Local energies for the spin-1/2 XXZ model on a graph of eight sites and eight bonds

The bonds ⟨ij⟩ are 1–2, 2–3, 2–4, 3–5, 3–6, 4–6, 4–7, 6–8. H = Σ J [SᵢˣSⱼˣ + SᵢʸSⱼʸ + Δ SᵢᶻSⱼᶻ], in the sector whose total Sᶻ is N below its maximum. Enclose the lowest eigenvalue E₀ for
  (a) N = 2; J = 4; Δ = 1/2
  (b) N = 2; J = 4; Δ = 1
  (c) N = 2; J = 16 on 1–2, 3–5, 4–7, 6–8 and 4 elsewhere; Δ = 1/2

Bounds are rounded outwards (lower ones down, upper ones up). Percentages come from the rounded numbers as printed.

(a) Turn sites 1, 3, 4 and 8 by π about z, which reverses the sign of the transverse terms (Marshall). No off-diagonal element is positive, so by Perron–Frobenius some ground state is nonnegative and has every symmetry. Up to the site permutations (1 5 8 7)(2 3 6 4) and (1 8)(2 6), the amplitudes (with their weights) are ψ₁ on ↓↓↑↑↑↑↑↑ (4), ψ₂ on ↓↑↓↑↑↑↑↑ (8), ψ₃ on ↓↑↑↑↓↑↑↑ (4), ψ₄ on ↓↑↑↑↑↓↑↑ (4), ψ₅ on ↓↑↑↑↑↑↑↓ (2), ψ₆ on ↑↓↓↑↑↑↑↑ (4), ψ₇ on ↑↓↑↑↑↓↑↑ (2). The weight w counts the configurations that share an amplitude. H is symmetric for the squared norm Σ wψ², and ⟨H⟩ = Σ wψ(Hψ)/Σ wψ². On the amplitudes, H acts as
  (Hψ)₁ = 2ψ₁ − 4ψ₂
  (Hψ)₂ = −2ψ₁ − 2ψ₃ − 2ψ₄ − 2ψ₆
  (Hψ)₃ = −4ψ₂ + 2ψ₃
  (Hψ)₄ = −4ψ₂ − 2ψ₅ − 2ψ₇
  (Hψ)₅ = −4ψ₄ + 2ψ₅
  (Hψ)₆ = −4ψ₂ − 4ψ₇
  (Hψ)₇ = −4ψ₄ − 8ψ₆ − 2ψ₇
The row sums are −2, −8, −2, −8, −2, −8, −14, so E₀ ≥ −14 (Gershgorin).

For any positive ψ, the lowest level is a weighted average of the entry-by-entry ratios Hψ/ψ, as the overlap of ψ with that nonnegative ground state shows. So the least ratio is a lower bound (Barta), while ⟨H⟩ is an upper bound. ψ = (1, 2, 1, 3, 2, 3, 5) gives Hψ = (−6, −16, −6, −22, −8, −28, −46), with ratios of about −6, −8, −6, −7.33, −4, −9.33, −9.2. The least gives E₀ ≥ −28/3 ≥ −9.3334, and ⟨H⟩ = (−24 − 256 − 24 − 264 − 32 − 336 − 460)/(4 + 32 + 4 + 36 + 8 + 36 + 50) = −698/85 ≤ −8.2117.

ψ = (3, 6, 3, 8, 3, 11, 18) gives Hψ = (−18, −50, −18, −66, −26, −96, −156), with ratios of about −6, −8.33, −6, −8.25, −8.67, −8.73, −8.67. The least gives E₀ ≥ −96/11 ≥ −8.7273, and ⟨H⟩ = (−216 − 2400 − 216 − 2112 − 156 − 4224 − 5616)/(36 + 288 + 36 + 256 + 18 + 484 + 648) = −7470/883 ≤ −8.4597.

ψ = (10, 26, 10, 36, 14, 53, 87) gives Hψ = (−84, −218, −84, −306, −116, −452, −742), with ratios of about −8.4, −8.38, −8.4, −8.5, −8.29, −8.53, −8.53. The least gives E₀ ≥ −742/87 ≥ −8.5288, and ⟨H⟩ = (−3360 − 45344 − 3360 − 44064 − 3248 − 95824 − 129108)/(400 + 5408 + 400 + 5184 + 392 + 11236 + 15138) ≤ −8.4990.

Hence −8.5288 ≤ E₀ ≤ −8.4990, a gap of 0.46% of the trial energy's depth below the best unsymmetrized configuration (at −2). Numerically (uncertified) E₀ ≈ −8.4996, so the lower bound has 98% of the slack.

(b) Now
  (Hψ)₁ = 4ψ₁ − 4ψ₂
  (Hψ)₂ = −2ψ₁ − 2ψ₃ − 2ψ₄ − 2ψ₆
  (Hψ)₃ = −4ψ₂ + 4ψ₃
  (Hψ)₄ = −4ψ₂ − 2ψ₅ − 2ψ₇
  (Hψ)₅ = −4ψ₄ + 4ψ₅
  (Hψ)₆ = −4ψ₂ − 4ψ₇
  (Hψ)₇ = −4ψ₄ − 8ψ₆ − 4ψ₇
The row sums are 0, −8, 0, −8, 0, −8, −16, so E₀ ≥ −16.

ψ = (1, 2, 1, 2, 1, 3, 5) gives Hψ = (−4, −14, −4, −20, −4, −28, −52), with ratios of about −4, −7, −4, −10, −4, −9.33, −10.4. The least gives E₀ ≥ −52/5 = −10.4, and ⟨H⟩ = (−16 − 224 − 16 − 160 − 8 − 336 − 520)/(4 + 32 + 4 + 16 + 2 + 36 + 50) = −80/9 ≤ −8.8888.

ψ = (2, 4, 2, 6, 2, 9, 17) gives Hψ = (−8, −38, −8, −54, −16, −84, −164), with ratios of about −4, −9.5, −4, −9, −8, −9.33, −9.65. The least gives E₀ ≥ −164/17 ≥ −9.6471, and ⟨H⟩ = (−64 − 1216 − 64 − 1296 − 64 − 3024 − 5576)/(16 + 128 + 16 + 144 + 8 + 324 + 578) = −5652/607 ≤ −9.3113.

ψ = (4, 13, 4, 20, 6, 32, 62) gives Hψ = (−36, −120, −36, −188, −56, −300, −584), with ratios of about −9, −9.23, −9, −9.4, −9.33, −9.375, −9.42. The least gives E₀ ≥ −292/31 ≥ −9.4194, and ⟨H⟩ = (−576 − 12480 − 576 − 15040 − 672 − 38400 − 72416)/(64 + 1352 + 64 + 1600 + 72 + 4096 + 7688) ≤ −9.3840.

Hence −9.4194 ≤ E₀ ≤ −9.3840, a gap of 0.66% of the trial energy's depth below the best unsymmetrized configuration (at −4). Numerically E₀ ≈ −9.3846, so the lower bound has 98% of the slack.

(c) Now
  (Hψ)₁ = 8ψ₁ − 4ψ₂
  (Hψ)₂ = −2ψ₁ − 8ψ₃ − 2ψ₄ − 8ψ₆
  (Hψ)₃ = −16ψ₂ + 2ψ₃
  (Hψ)₄ = −4ψ₂ − 8ψ₅ − 8ψ₇
  (Hψ)₅ = −16ψ₄ + 2ψ₅
  (Hψ)₆ = −16ψ₂ − 4ψ₇
  (Hψ)₇ = −16ψ₄ − 8ψ₆ − 2ψ₇
The row sums are 4, −20, −14, −20, −14, −20, −26, so E₀ ≥ −26.

ψ = (1, 4, 3, 4, 3, 4, 5) gives Hψ = (−8, −66, −58, −80, −58, −84, −106), with ratios of about −8, −16.5, −19.33, −20, −19.33, −21, −21.2. The least gives E₀ ≥ −106/5 = −21.2, and ⟨H⟩ = (−32 − 2112 − 696 − 1280 − 348 − 1344 − 1060)/(4 + 128 + 36 + 64 + 18 + 64 + 50) = −1718/91 ≤ −18.8791.

ψ = (2, 9, 7, 13, 10, 11, 17) gives Hψ = (−20, −174, −130, −252, −188, −212, −330), with ratios of about −10, −19.33, −18.57, −19.38, −18.8, −19.27, −19.41. The least gives E₀ ≥ −330/17 ≥ −19.4118, and ⟨H⟩ = (−160 − 12528 − 3640 − 13104 − 3760 − 9328 − 11220)/(16 + 648 + 196 + 676 + 200 + 484 + 578) ≤ −19.2065.

ψ = (7, 45, 34, 67, 51, 56, 88) gives Hψ = (−124, −868, −652, −1292, −970, −1072, −1696), with ratios of about −17.71, −19.29, −19.18, −19.28, −19.02, −19.14, −19.27. The least gives E₀ ≥ −868/45 ≥ −19.2889, and ⟨H⟩ = (−3472 − 312480 − 88672 − 346256 − 98940 − 240128 − 298496)/(196 + 16200 + 4624 + 17956 + 5202 + 12544 + 15488) ≤ −19.2278.

Hence −19.2889 ≤ E₀ ≤ −19.2278, a gap of 0.35% of the trial energy's depth below the best unsymmetrized configuration (at −2). Numerically E₀ ≈ −19.2283, so the lower bound has over 99% of the slack.